Freezing one spin at a time: a lower bound for a 2×7 ladder in the Hubbard model

The 14 sites have one orbital each, and the 19 bonds are 1–2–…–7, 8–9–…–14, 1–8, 2–9, 3–10, 4–11, 5–12, 6–13 and 7–14. The Hamiltonian is H = −t Σ hᵢⱼ + U Σ nᵢ↑nᵢ↓, where hᵢⱼ = Σσ (c†ᵢσ cⱼσ + h.c.) hops along a bond. Here t = 1 and U = 4, so energies are in units of t.

We bound E₀, the lowest energy of this finite lattice model with 12 electrons, from below using only 14×14 matrices.

Bounds are rounded outwards (lower ones down, upper ones up), unless marked “about”. Gaps and percentages come from the printed numbers.

The one-electron levels are ±2.848, ±2.414, ±1.765, ±1, ±0.848, ±0.414 and ±0.235, so 12 free electrons close a shell below a gap of 0.179. Minimizing the one-body part and the interaction separately gives about −18.58. From above, the best determinant found, which breaks spin symmetry with |n↑ − n↓| up to 0.78, gives −9.805 and a matrix-product state of bond dimension 200 gives E₀ ≤ −11.537, a correlation energy of 1.732.

Every multiplet has a state with six electrons of each spin. Write H = H↑ + H↓, where H↑ has the up spins' one-body terms and half of the interaction. The down electrons don't move in H↑ (a Falicov–Kimball model), so its minimum is found by freezing them on six sites, raising those by 2, and filling the lowest six levels. H↓ has the same minimum. There are 3,003 patterns, in 777 symmetry classes, and all were bounded in interval arithmetic in 0.04 s. These are the lowest eight and the highest two. A bond is cut if just one of its ends holds a frozen electron.

frozen on | equivalent patterns | bonds cut | moving electrons there | energy ≥
{1, 4, 7, 8, 11, 14} | 1 | 8 | 0.80 | −6.3397
{1, 4, 7, 8, 11, 13} | 4 | 11 | 0.86 | −6.3058
{1, 4, 5, 7, 8, 13} | 4 | 11 | 0.83 | −6.2941
{1, 3, 7, 8, 9, 13} | 4 | 11 | 0.81 | −6.2852
{2, 4, 7, 8, 11, 13} | 2 | 14 | 0.93 | −6.2827
{2, 3, 7, 8, 11, 13} | 4 | 14 | 0.92 | −6.2799
{2, 3, 7, 8, 9, 11} | 4 | 10 | 0.88 | −6.2734
{1, 3, 7, 8, 9, 11} | 4 | 11 | 0.81 | −6.2710
{2, 3, 5, 6, 9, 10} | 4 | 8 | 1.16 | −5.5128
{2, 3, 7, 9, 10, 12} | 4 | 9 | 1.29 | −5.5054

With {1, 4, 7, 8, 11, 14} frozen, the filled levels are −2.446, −2.170, −0.797, −0.446, −0.311 and −0.170, and the next is 1.203. Before rounding, the filled levels add up to the table's first energy, so E₀ ≥ 2×(−6.3397) = −12.6794. That closes 84% of the distance from −18.58 to the upper bound and leaves 66% of the correlation energy.

Nothing yet makes the frozen and the moving electrons share one density, as the two spins do at Sᶻ = 0 in any multiplet. Adding Σ wᵢ(nᵢ↑ − nᵢ↓) to H↑ and subtracting it from H↓ leaves H unchanged, and keeps the halves mirror images. A moving electron now pays wᵢ and a frozen one −wᵢ. The table gives mean densities per spin and site for the pattern above, each rounded on its own, and tuned values of w, with w₁ = 0.

equivalent sites | frozen | moving | trial state | w
1, 7, 8, 14 | 1 | 0.12 | 0.44 | 0
2, 6, 9, 13 | 0 | 0.64 | 0.43 | 0.01
3, 5, 10, 12 | 0 | 0.66 | 0.43 | 0.03
4, 11 | 1 | 0.16 | 0.39 | 0.01

lowest patterns now | bonds cut | filled levels' sum ≥ | Σw over the pattern | energy ≥
{2, 3, 7, 8, 11, 13} | 14 | −6.1995 | 0.06 | −6.2595
{2, 3, 5, 7, 8, 11} | 14 | −6.1785 | 0.08 | −6.2585
{1, 4, 5, 7, 8, 13} | 11 | −6.2054 | 0.05 | −6.2554
{2, 3, 5, 7, 8, 13} | 14 | −6.1731 | 0.08 | −6.2531
{1, 4, 7, 8, 11, 14} | 8 | −6.2318 | 0.02 | −6.2518
{1, 4, 6, 9, 10, 12} | 15 | −6.1602 | 0.09 | −6.2502

So E₀ ≥ 2×(−6.2595) = −12.5190, and the gap shrinks by 14%, to 57% of the correlation energy. For other U and electron numbers N the same steps give:

U | N | a lowest pattern at w = 0 | bonds cut | E₀ ≥ | with tuned w | E₀ ≤ (determinant)
−4 | 12 | {2, 4, 7, 8, 10, 12} | 16 | −34.204 | −34.180 | −31.406
0.5 | 12 | {2, 4, 7, 8, 11, 13} | 14 | −17.481 | −17.420 | −17.283
2 | 12 | {2, 4, 7, 8, 11, 13} | 14 | −14.909 | −14.801 | −13.528
8 | 12 | {1, 4, 7, 8, 11, 14} | 8 | −10.711 | −10.233 | −6.536
16 | 12 | {1, 4, 7, 8, 11, 14} | 8 | −9.436 | −8.900 | −5.435
4 | 6 | {1, 7, 8} | 4 | −12.883 | −12.637 | −11.456
4 | 8 | {1, 7, 8, 14} | 4 | −14.042 | −13.845 | −11.897
4 | 10 | {1, 2, 7, 8, 10} | 8 | −13.830 | −13.715 | −11.265
4 | 14 | {1, 3, 5, 7, 9, 11, 13} | 19 | −10.991 | −10.991 | −8.090
4 | 16 | {2, 3, 5, 6, 9, 10, 12, 13} | 8 | −4.680 | −4.519 | −1.805
4 | 18 | {1, 2, 3, 4, 6, 9, 10, 11, 12} | 8 | 2.170 | 2.285 | 4.735